Consistent marginals for the spin-3/2 XXZ chain

Each site n ∈ ℤ has a spin Sₙ of length 3/2 (ħ = 1), and

H = Σₙ [SˣₙSˣₙ₊₁ + SʸₙSʸₙ₊₁ + 1.5 SᶻₙSᶻₙ₊₁].

Bound the ground-state energy per site, e, by requiring a cluster's density matrix to look translation invariant.

Gaps and percentages come from the printed, rounded numbers, unless stated otherwise.

On S₁S₂S₃, sharing each term equally among its copies gives

K = (1/2) (Sˣ₁Sˣ₂ + Sʸ₁Sʸ₂ + Sˣ₂Sˣ₃ + Sʸ₂Sʸ₃) + (3/4) (Sᶻ₁Sᶻ₂ + Sᶻ₂Sᶻ₃),

whose translates add up to H. The lowest sectors of K begin at −3.354 for total Sᶻ = ±½ (12 states), −3.8429 for ±3/2 (10) and −1.875 for ±5/2 (6). So e ≥ −3.8429 (bounds are verified and rounded outwards). Averaged over translations, the true state has the same reduced density matrix (marginal) on S₁S₂ and S₂S₃, and minimizing ⟨K⟩ under that condition raises the bound to −3.7520. To see what matters, each row below requires one more operator to have the same mean on all its copies in the cluster. Each was picked for its gain and simplicity, from up to 13 tried at that step.

operator | copies' means in the previous optimal density matrix | e ≥ | part of the full gain so far | lost if only this row is dropped (from unrounded values)
(Sᶻₙ)² | 2.04, 1.88, 2.04 | −3.7539 | 98% | 5%
Sᶻₙ(Sᶻₙ₊₁)³ | −4.086, −4.091 | −3.7538 | 98% | 0.6%
(Sᶻₙ)³Sᶻₙ₊₁ | −4.093, −4.084 | −3.7533 | 99% | 0.6%

The multipliers of these conditions add terms that cancel between translates. Rounded, they give the certificate

K′ = 0.5 (Sˣ₁Sˣ₂ + Sʸ₁Sʸ₂) + 0.5 (Sˣ₂Sˣ₃ + Sʸ₂Sʸ₃) + 0.75 Sᶻ₁Sᶻ₂ + 0.75 Sᶻ₂Sᶻ₃ + 0.25 (Sᶻ₁)² − 0.5 (Sᶻ₂)² + 0.25 (Sᶻ₃)² + 0.1 Sᶻ₁(Sᶻ₂)³ − 0.1 Sᶻ₂(Sᶻ₃)³ − 0.1 (Sᶻ₁)³Sᶻ₂ + 0.1 (Sᶻ₂)³Sᶻ₃.

The lowest sectors of K′ begin at −3.721 for total Sᶻ = ±½, −3.7580 for ±3/2 and −1.173 for ±5/2. So e ≥ −3.7580. The last row's −3.7533 uses the multipliers before rounding, and the full −3.7520 uses all the conditions, in separate certificates.

On S₁…S₄, equal shares give −3.8118, and equal marginals on S₁S₂S₃ and S₂S₃S₄ give −3.7443.

operator | copies' means in the previous optimal density matrix | e ≥ | part of the full gain so far | lost if only this row is dropped (from unrounded values)
SᶻₙSᶻₙ₊₁ | −1.90, −1.77, −1.90 | −3.7528 | 87% | 0.9%
SˣₙSˣₙ₊₁ + SʸₙSʸₙ₊₁ | −1.04, −0.86, −1.04 | −3.7460 | 97% | 8%
(Sᶻₙ)² | 1.952, 1.940, 1.940, 1.952 | −3.7444 | 99.9% | 2%

Rounded, the multipliers of these conditions give

K″ = 0.25 (Sˣ₁Sˣ₂ + Sʸ₁Sʸ₂) + 0.5 (Sˣ₂Sˣ₃ + Sʸ₂Sʸ₃) + 0.25 (Sˣ₃Sˣ₄ + Sʸ₃Sʸ₄) + 0.35 Sᶻ₁Sᶻ₂ + 0.8 Sᶻ₂Sᶻ₃ + 0.35 Sᶻ₃Sᶻ₄ + 0.15 (Sᶻ₁)² − 0.15 (Sᶻ₂)² − 0.15 (Sᶻ₃)² + 0.15 (Sᶻ₄)².

The lowest sectors of K″ begin at −3.74453 for total Sᶻ = 0, −3.608 for ±1 and −3.148 for ±2. So e ≥ −3.7446. The last row's −3.7444 uses the multipliers before rounding, and the full −3.7443 uses all the conditions, in separate certificates.

Matrix-product states of bond dimension χ give e ≤ −3.681 (χ = 2), −3.697 (χ = 4) and −3.698 (χ = 8 to 32). The best product state found has −3.375, so the correlation energy is about 0.323. The table's three lower bounds impose no condition, equal means for the terms of H, and equal marginals. The gap from the third to −3.698 is given relative to the correlation energy.

cluster | states | no condition | terms of H | marginals | gap | time
S₁S₂ | 16 | −4.457 | −4.457 | −4.457 | 235% | 0.4 s
S₁S₂S₃ | 64 | −3.8429 | −3.8429 | −3.7520 | 17% | 0.08 s
S₁…S₄ | 256 | −3.8118 | −3.7460 | −3.7443 | 14% | 0.3 s

Hence −3.7443 ≤ e ≤ −3.698. The lower bound comes from the marginals on S₁…S₄, by a separate certificate that is not printed. On S₁…S₄, operators outside H close 4% of the gap left at −3.7460.

uncertified mean | optimum on 3 spins | on 4 | trial state
SˣₙSˣₙ₊₁ + SʸₙSʸₙ₊₁ | −0.964 | −0.950 | −0.706
SᶻₙSᶻₙ₊₁ | −1.859 | −1.863 | −1.995
(Sᶻₙ)² | 1.938 | 1.940 | 2.049
Sᶻₙ(Sᶻₙ₊₁)³ | −4.082 | −4.089 | −4.407
(Sᶻₙ)³Sᶻₙ₊₁ | −4.082 | −4.089 | −4.407

The optimum has entropy 1.56 bits on S₁S₂S₃ but 1.78 on S₁S₂, a drop that no translation-invariant state can have. On S₁…S₄ the drop is 1.6 bits.

With coefficient g on O = SᶻₙSᶻₙ₊₁, equal marginals within S₁…S₄ and freshly optimized trial states with χ ≤ 16 give:

g | e ≥ | e ≤ | product state | gap | ⟨O⟩ at the optimum | in the trial state
0.375 | −2.621 | −2.523 | −2.250 | 36% | −0.390 | −0.332
0.75 | −2.803 | −2.671 | −2.250 | 31% | −0.621 | −0.484
1.5 | −3.7443 | −3.698 | −3.375 | 14% | −1.863 | −1.995
2.25 | −5.2770 | −5.2688 | −5.0625 | 4.0% | −2.138 | −2.152
3 | −6.9054 | −6.9026 | −6.7500 | 1.8% | −2.194 | −2.197